Beyond T2 with three-electron density matrices: CN₂O₂ (SMILES O=C=NN=O) with N1–N2 at 2.3 Å, (6e, 6o)

The model geometry is planar Cs, with these bond lengths in Å: C–O1 1.15; C–N1 1.20; N1–N2 1.34; N2–O2 1.19. Angles: N2–N1–C 141°, O1–C–N1 170°, O2–N2–N1 117°. Dihedrals: N2–N1–C–O1 180°, O2–N2–N1–C 180°. From there N1–N2 is set to 2.3 Å, the pieces moving rigidly. H is the Coulomb Hamiltonian of 6 electrons in the 6 natural orbitals of a ¹A′ CASSCF/cc-pVDZ solution, with 15 inner orbitals (13 a′, 2 a″) kept full. This finite model is defined by its integrals in double precision, and its lower bounds say nothing about the continuum.

Orbitals (Cs labels; main atomic weights):
1 (a′): σ(N2–O2); O2 2p 55%, N2 2p 41%
2 (a″): π(N2–O2); O2 2p 60%, N2 2p 39%
3 (a′): σ(N1–N2); N1 2p 43%, N2 2p 37%
4 (a′): σ*(N1–N2); N2 2p 45%, N1 2p 32%
5 (a″): π*(N2–O2); N2 2p 59%, O2 2p 39%
6 (a′): σ*(N2–O2); N2 2p 39%, O2 2p 29%

The determinant Φ with occupations |222000⟩ lies at −296.2501 hartree. E is H's lowest singlet eigenvalue, in millihartree (mEh) from there, and −E will be called the correlation energy. How much of the gap that the two-electron conditions leave do the four three-electron conditions close, and which of them matter?

Energy bounds are rounded outwards (lower ones down, upper ones up). The gaps and percentages that follow come from the printed numbers, except the last sentence's shares, which are rounded to add up to 100%.

⟨H⟩ is linear in the one- and two-electron density matrices (the moments), so its minimum under conditions that every state obeys is a lower bound, here certified in interval arithmetic. The minimizing moments are called the optimum. With annihilators a, occupations n = a†a and their total N, ⟨B†B⟩ ≥ 0 for any linear combination B of monomials aa (D), a†a† (Q) or a†a (G). For aaa (T1) or a†aa (T2), the three-electron terms cancel in ⟨B†B + BB†⟩ ≥ 0. The moments are spin-invariant, and obey the sum rules ⟨X(N − 6)⟩ = ⟨XS_z⟩ = 0 for X = 1 or a†a.

Full CI (95 ¹A′ functions) gives a state Ψ with the leading weights |222000⟩ 0.699, |220200⟩ 0.245, |202020⟩ 0.025, |112011⟩ 0.010, |200220⟩ 0.0086, |022002⟩ 0.0038. Ψ proves E ≤ −209.7142 and is numerically exact, so a lower bound's gap to that is its own slack. With two-electron moments alone:
conditions | E ≥ | gap | gap over −E | seconds
DQG | −215.90 | 6.1858 | 2.9% | 0.08
DQG+T1 | −212.05 | 2.3358 | 1.1% | 0.1
DQG+T1+T2 | −210.081 | 0.3668 | 0.17% | 0.6

T1 and T2 each ask only that a sum of two squares be positive. With three-electron moments as further unknowns, each square can be held positive alone: ⟨B†B⟩ ≥ 0 for B of type aaa (D3) and a†a†a† (Q3), which add up to T1, and a†aa (E3) and a†a†a (F3), which add up to T2. The sum rules, now also with X = a†a†aa, tie the 20 electron triples to the 15 pairs. The unknowns grow from 204 to 1,579, and the new conditions are matrices of these sizes, by spatial symmetry.
operators | a′ | a″
D3, Q3, spin 1/2 | 36 | 34
D3, Q3, spin 3/2 | 8 | 12
E3, F3, spin 1/2 | 112 | 104
E3, F3, spin 3/2 | 44 | 46

Each line below adds some of them to DQG+T1+T2. An eigenvalue is the least value of a condition's mean square over B with coefficients of norm 1, and the last column has those below −10⁻⁵ of the conditions left out, at the optimum found. That optimum is uncertified. Its three-electron moments do not enter ⟨H⟩ and need not be unique, so one violated inequality can sometimes be mended at no cost, even where the whole condition cannot.
added | E ≥ | gap over −E | share of the DQG+T1+T2 gap closed | seconds | eigenvalues
D3 and Q3 | −210.076 | 0.17% | 1.4% | 4.8 | E3 −0.0052, F3 −0.0052
E3 | −209.7311 | 0.0081% | 95% | 6.4 | D3 −0.00001, Q3 −0.00058, F3 −0.00065
F3 | −209.7366 | 0.011% | 94% | 7.4 | D3 −0.00044, Q3 −0.00001, E3 −0.00057
E3 and F3 | −209.7201 | 0.0028% | 98% | 6.2 | –
all four | −209.7199 | 0.0027% | 98% | 8.9 | –

With D3 and Q3, the optimum violates E3, for example on orbitals 1 [σ(N2–O2)], 2 [π(N2–O2)], 4 [σ*(N1–N2)], 5 [π*(N2–O2)] and 6 [σ*(N2–O2)]. Take B₁ = a†₆↑a₄↑a₁↑, B₂ = a†₅↑a₄↑a₂↑, B₃ = a†₂↓a₅↓a₄↑ and B₄ = a†₁↓a₆↓a₄↑.
rounded mean of | Ψ | optimum
B₁†B₁ = n₁↑n₄↑(1−n₆↑) = n₁↑n₄↑ − n₁↑n₄↑n₆↑ | 0.2561 | 0.2562
B₂†B₂ = n₂↑n₄↑(1−n₅↑) | 0.2482 | 0.2487
B₃†B₃ = (1−n₂↓)n₄↑n₅↓ | 0.0108 | 0.0097
B₄†B₄ = (1−n₁↓)n₄↑n₆↓ | 0.0033 | 0.0028
B₁†B₂ = −n₄↑a†₁↑a†₅↑a₆↑a₂↑ | −0.0044 | −0.0031
B₁†B₃ = n₄↑a†₁↑a†₂↓a₆↑a₅↓ | −0.0171 | −0.0166
B₁†B₄ = −n₄↑a†₁↑a†₁↓a₆↓a₆↑ | 0.0193 | 0.0187
B₂†B₃ = −n₄↑a†₂↑a†₂↓a₅↓a₅↑ | 0.0464 | 0.0474
B₂†B₄ = n₄↑a†₁↓a†₂↑a₆↓a₅↑ | −0.0171 | −0.0169
B₃†B₄ = −n₄↑a†₁↓a†₅↓a₆↓a₂↓ | −0.0045 | −0.0026
For B = B₁ − 2B₂ + 7B₃ − 6B₄, the last column gives ⟨B†B⟩ = 0.2562 + 4×0.2487 + 49×0.0097 + 36×0.0028 + 4×0.0031 − 14×0.0166 − 12×0.0187 − 28×0.0474 − 24×0.0169 + 84×0.0026 = −0.1317, against 0.1119 in Ψ. T2 lets this pass, because the optimum's ⟨BB†⟩ is about 56, which makes up for it. Imposing this 4×4 block alone gains next to nothing.

With E3, the optimum violates F3, for example on orbitals 1 [σ(N2–O2)], 3 [σ(N1–N2)], 4 [σ*(N1–N2)] and 5 [π*(N2–O2)]. Take B₁ = a†₄↑a†₄↓a₅↓, B₂ = a†₃↑a†₃↓a₅↓ and B₃ = a†₁↑a†₁↓a₅↓.
rounded mean of | Ψ | optimum
B₁†B₁ = (1−n₄↑)(1−n₄↓)n₅↓ = n₅↓ − n₄↑n₅↓ − n₄↓n₅↓ + n₄↑n₄↓n₅↓ | 0.03118 | 0.03124
B₂†B₂ = (1−n₃↑)(1−n₃↓)n₅↓ | 0.01062 | 0.01057
B₃†B₃ = (1−n₁↑)(1−n₁↓)n₅↓ | 0.00084 | 0.00085
B₁†B₂ = n₅↓a†₃↑a†₃↓a₄↓a₄↑ | −0.01818 | −0.01814
B₁†B₃ = n₅↓a†₁↑a†₁↓a₄↓a₄↑ | −0.00008 | −0.00032
B₂†B₃ = n₅↓a†₁↑a†₁↓a₃↓a₃↑ | 0.00006 | 0.00070
For B = 3B₁ + 5B₂ − 3B₃, the last column gives ⟨B†B⟩ = 9×0.03124 + 25×0.01057 + 9×0.00085 − 30×0.01814 + 18×0.00032 − 30×0.00070 = −0.00638, against 0.00792 in Ψ. T2 lets this pass, because the optimum's ⟨BB†⟩ is about 16, which makes up for it. Imposing this 3×3 block alone gains next to nothing.

With F3, the optimum violates E3, for example on orbitals 1 [σ(N2–O2)], 3 [σ(N1–N2)], 4 [σ*(N1–N2)], 5 [π*(N2–O2)] and 6 [σ*(N2–O2)]. Take B₁ = a†₅↓a₁↓a₁↑, B₂ = a†₅↓a₃↓a₃↑, B₃ = a†₅↓a₄↓a₄↑ and B₄ = a†₅↓a₆↓a₆↑.
rounded mean of | Ψ | optimum
B₁†B₁ = n₁↑n₁↓(1−n₅↓) = n₁↑n₁↓ − n₁↑n₁↓n₅↓ | 0.94470 | 0.94467
B₂†B₂ = n₃↑n₃↓(1−n₅↓) | 0.70783 | 0.70779
B₃†B₃ = n₄↑n₄↓(1−n₅↓) | 0.24788 | 0.24788
B₄†B₄ = (1−n₅↓)n₆↑n₆↓ | 0.00536 | 0.00536
B₁†B₂ = (1−n₅↓)a†₁↑a†₁↓a₃↓a₃↑ | 0.00123 | 0.00142
B₁†B₃ = (1−n₅↓)a†₁↑a†₁↓a₄↓a₄↑ | −0.00204 | −0.00235
B₁†B₄ = (1−n₅↓)a†₁↑a†₁↓a₆↓a₆↑ | −0.06971 | −0.06972
B₂†B₃ = (1−n₅↓)a†₃↑a†₃↓a₄↓a₄↑ | −0.41883 | −0.41881
B₂†B₄ = (1−n₅↓)a†₃↑a†₃↓a₆↓a₆↑ | −0.00071 | −0.00058
B₃†B₄ = (1−n₅↓)a†₄↑a†₄↓a₆↓a₆↑ | 0.00054 | 0.00021
For B = B₁ + 10B₂ + 17B₃ + 13B₄, the last column gives ⟨B†B⟩ = 0.94467 + 100×0.70779 + 289×0.24788 + 169×0.00536 + 20×0.00142 − 34×0.00235 − 26×0.06972 − 340×0.41881 − 260×0.00058 + 442×0.00021 = −0.05077, against 0.06552 in Ψ. T2 lets this pass, because the optimum's ⟨BB†⟩ is about 9.8, which makes up for it. Imposing this 4×4 block alone gains next to nothing.

The optima can be compared with Ψ. In this selection, n with no arrow counts both spins, and S is an orbital's spin.
rounded mean of | Ψ | all four | DQG+T1+T2 | DQG
n₁ | 1.974 | 1.974 | 1.973 | 1.970
n₂ | 1.914 | 1.914 | 1.914 | 1.903
n₃ | 1.481 | 1.481 | 1.480 | 1.474
n₄ | 0.520 | 0.519 | 0.520 | 0.523
n₅ | 0.086 | 0.086 | 0.086 | 0.101
n₆ | 0.026 | 0.026 | 0.027 | 0.029
a†₄↑a†₄↓a₃↓a₃↑ | −0.437 | −0.437 | −0.436 | −0.436
a†₅↑a†₅↓a₂↓a₂↑ | −0.181 | −0.181 | −0.181 | −0.191
a†₆↑a†₆↓a₁↓a₁↑ | −0.075 | −0.075 | −0.076 | −0.081
S₁·S₆ | −0.009 | −0.009 | −0.009 | −0.009
S₂·S₅ | −0.009 | −0.009 | −0.008 | −0.005

So −209.7199 ≤ E ≤ −209.7142. The three-electron conditions divide the gap by about 0.3668/0.0057 = 64, for 15 times the run time. What is left is the sum of the certificate's squares in Ψ. In the one found, before rounding, E3 holds 51%, F3 holds 46% and the others 3%.